The best shape of cluster for the pair-hopping model on the anisotropic triangular lattice at n = 11/8

Spin-½ electrons move on an infinite two-dimensional lattice. The bond vectors, in the lattice basis, are of two types:
  α (sides): (1,0), (0,1), with t = 1, W = 1
  β (one diagonal): (1,1), with t = 0.7, W = 0.49
Each site has six bonds.

  H = Σ_bonds [−t T_ij − W P_ij],

with T_ij = Σ_σ (c†_iσ c_jσ + h.c.), n_i = n_i↑ + n_i↓ and P_ij = c†_i↑ c†_i↓ c_j↓ c_j↑ + h.c. There are n = 11/8 electrons per site, and e is the ground-state energy per site.

Which of these clusters of five sites gives the highest lower bound on e? Sites are named by position, so 10 is the site at (1,0).
  (a) 00 01 12 23 34
  (b) 00 01 10 12 22
  (c) 00 01 11 22 23
  (d) 00 01 02 11 22
  (e) 01 02 10 11 21
  (f) 01 10 11 12 21
  (g) 00 01 02 10 11
  (h) 00 01 11 12 22
  (i) 00 01 02 11 12

Bounds are rounded outwards (lower ones down, upper ones up). Gaps come from the printed numbers.

Averaging a ground state over the lattice's symmetries keeps its energy and gives equivalent terms equal means. So if a cluster operator h has the same total coefficient, for each type of term, as one cell of H − μ Σ n_i, then e − 1.375μ = ⟨h⟩, which is at least the lowest level λ of h over all sectors of particle number and Sᶻ. Each bound has its own best μ, and a cluster's means refer to a mixture of the lowest states of h with the right density. A cell has two α bonds and one β bond, so with the sites numbered as listed, equal weights are:
cluster | bonds | shape | weight of a bond (α, β) | of a site
(a) | α 12, β 23 34 45 | path | 2, 1/3 | 1/5
(b) | α 12 13 45, β 24 | path | 2/3, 1 | 1/5
(c) | α 12 23 45, β 13 34 | triangle, two dangling sites | 2/3, 1/2 | 1/5
(d) | α 12 23 24, β 14 45 | triangle, two dangling sites | 2/3, 1/2 | 1/5
(e) | α 12 14 34 45, β 35 | triangle, two dangling sites | 1/2, 1 | 1/5
(f) | α 13 23 34 35, β 14 25 | two triangles | 1/2, 1/2 | 1/5
(g) | α 12 14 23 25 45, β 15 | two triangles, one dangling site | 2/5, 1 | 1/5
(h) | α 12 23 34 45, β 13 24 35 | three triangles | 1/2, 1/3 | 1/5
(i) | α 12 23 24 35 45, β 14 25 | three triangles | 2/5, 1/2 | 1/5

Upper bounds come from trial states. Uncorrelated sites, filled at random, have energy 0. A BCS state (on-site pair amplitudes up to 0.35) gives e ≤ −1.7281. Separate strips holding 5/6 of the bonds, in matrix-product states of bond dimension 50, give e ≤ −1.5510. A gap is the distance from a lower bound to −1.7281, relative to the energy 1.7281 gained over the uncorrelated sites.

Each bound is at its best μ. N lists the particle numbers in one optimal mixture, with uncertified probabilities.
cluster | equal weights | optimized weights | gap | N | seconds
(a) | −5.5675 | −3.8733 | 124% | 6 (0.56), 8 (0.44) | 0.2
(b) | −3.6727 | −3.5198 | 104% | 6 (0.56), 8 (0.44) | 0.2
(c) | −3.1887 | −2.7320 | 58% | 6 (0.56), 8 (0.44) | 0.2
(d) | −3.2265 | −2.6042 | 51% | 6 (0.56), 8 (0.44) | 0.3
(e) | −3.0055 | −2.6271 | 52% | 6 (0.56), 8 (0.44) | 0.2
(f) | −2.6448 | −2.4518 | 42% | 6 (0.56), 8 (0.44) | 0.1
(g) | −2.7121 | −2.4000 | 39% | 6 (0.56), 8 (0.44) | 0.2
(h) | −2.6214 | −2.4465 | 42% | 6 (0.56), 8 (0.44) | 0.2
(i) | −2.4835 | −2.3365 | 35% | 6 (0.56), 8 (0.44) | 0.2

Cluster (i) is best either way. Reweighting helps (a) most, by 1.6942.

The weights of (a), at μ = 5.55, round to
  h = −2 T_12 − 0.45 T_23 − 0.2 T_34 − 0.05 T_45 − 2 P_12 − 0.21 P_23 − 0.28 P_34 − 2.33 n_1 − 2.75 n_2 − 0.31 n_3 − 0.13 n_4 − 0.03 n_5.
With 0, 1, 2, … electrons the lowest levels are about 0.00, −4.58, −10.26, −10.75, −11.39, −11.44, −11.500, −11.497, −11.511, −11.18, −11.10. The proved minimum gives e ≥ −11.5109 + 5.55 × 1.375 ≥ −3.8797. A separate certificate, not shown, has less rounded coefficients, and its own minimum over all particle numbers gives −3.8733.

The weights of (g), at μ = 2.68, round to
  h = −1.05(T_12 + T_25)/2 − 0.8(T_14 + T_45)/2 − 0.15 T_23 − 0.7 T_15 − 1.15(P_12 + P_25)/2 − 0.49(P_14 + P_45)/2 − 0.36 P_23 − 0.49 P_15 − 1.65(n_1 + n_5)/2 − 0.67 n_2 − 0.09 n_3 − 0.27 n_4.
The levels are about 0.00, −2.09, −4.60, −5.03, −5.80, −5.83, −6.086, −5.98, −6.084, −5.48, −5.36. The proved minimum gives e ≥ −6.0862 + 2.68 × 1.375 = −2.4012. A separate certificate with less rounded coefficients gives −2.4000.

For (i), at μ = 2.7, h is the sum over rows of the coefficient times the average of the operators.
operators | equal share | mean at equal shares (uncertified) | optimized coefficient, rounded
T_ij on α bonds, total −2:
  T_12 | 1/5 | 0.83 | −0.34
  T_23 | 1/5 | 0.85 | −0.37
  T_24 | 1/5 | 0.39 | −0.6
  T_35 | 1/5 | 0.68 | −0.31
  T_45 | 1/5 | 0.96 | −0.38
T_ij on β bonds, total −0.7:
  T_14 | 1/2 | 0.43 | −0.22
  T_25 | 1/2 | 0.15 | −0.48
P_ij on α bonds, total −2:
  P_12 | 1/5 | 0.35 | −0.35
  P_23 | 1/5 | 0.35 | −0.48
  P_24 | 1/5 | 0.31 | −0.71
  P_35 | 1/5 | 0.29 | −0.24
  P_45 | 1/5 | 0.37 | −0.22
P_ij on β bonds, total −0.49:
  P_14 | 1/2 | 0.24 | −0.07
  P_25 | 1/2 | 0.29 | −0.42
n_i, total −2.7:
  n_1 | 1/5 | 1.55 | −0.21
  n_2 | 1/5 | 1.16 | −1.1
  n_3 | 1/5 | 1.46 | −0.33
  n_4 | 1/5 | 1.37 | −0.58
  n_5 | 1/5 | 1.33 | −0.48
The levels are about 0.00, −1.96, −4.33, −4.79, −5.53, −5.64, −6.052, −5.90, −6.046, −5.48, −5.40. The proved minimum gives e ≥ −6.0517 + 2.7 × 1.375 = −2.3392. A separate certificate with less rounded coefficients gives −2.3365. Equal weights let ⟨T_45⟩ exceed ⟨T_24⟩ by 0.57, and the optimum brings both to about 0.68.

The gap 0.6084 of (i) splits among the terms of H by the difference of their uncertified means:
term | coefficient per site | mean in the bound | in the best trial state | part of the gap
T_ij on α bonds | −2 | 0.675 | 0.467 | 0.416
T_ij on β bonds | −0.7 | 0.237 | 0.160 | 0.054
P_ij on α bonds | −2 | 0.339 | 0.279 | 0.120
P_ij on β bonds | −0.49 | 0.292 | 0.255 | 0.018

Two shapes can share H, each adding its own λ. Pairing (i) with (a), (b), (c), (d), (e), (f), (g) or (h) gains nothing at this precision.

Result: −2.3365 ≤ e ≤ −1.7281, a gap of 35%. The lower bound comes from the separate certificate for cluster (i).

With W set to zero, the optimized bounds become (a) −3.2264, (b) −2.9952, (c) −1.7679, (d) −1.7679, (e) −1.7679, (f) −1.7679, (g) −1.7517, (h) −1.7679 and (i) −1.7679, so now (g) is best.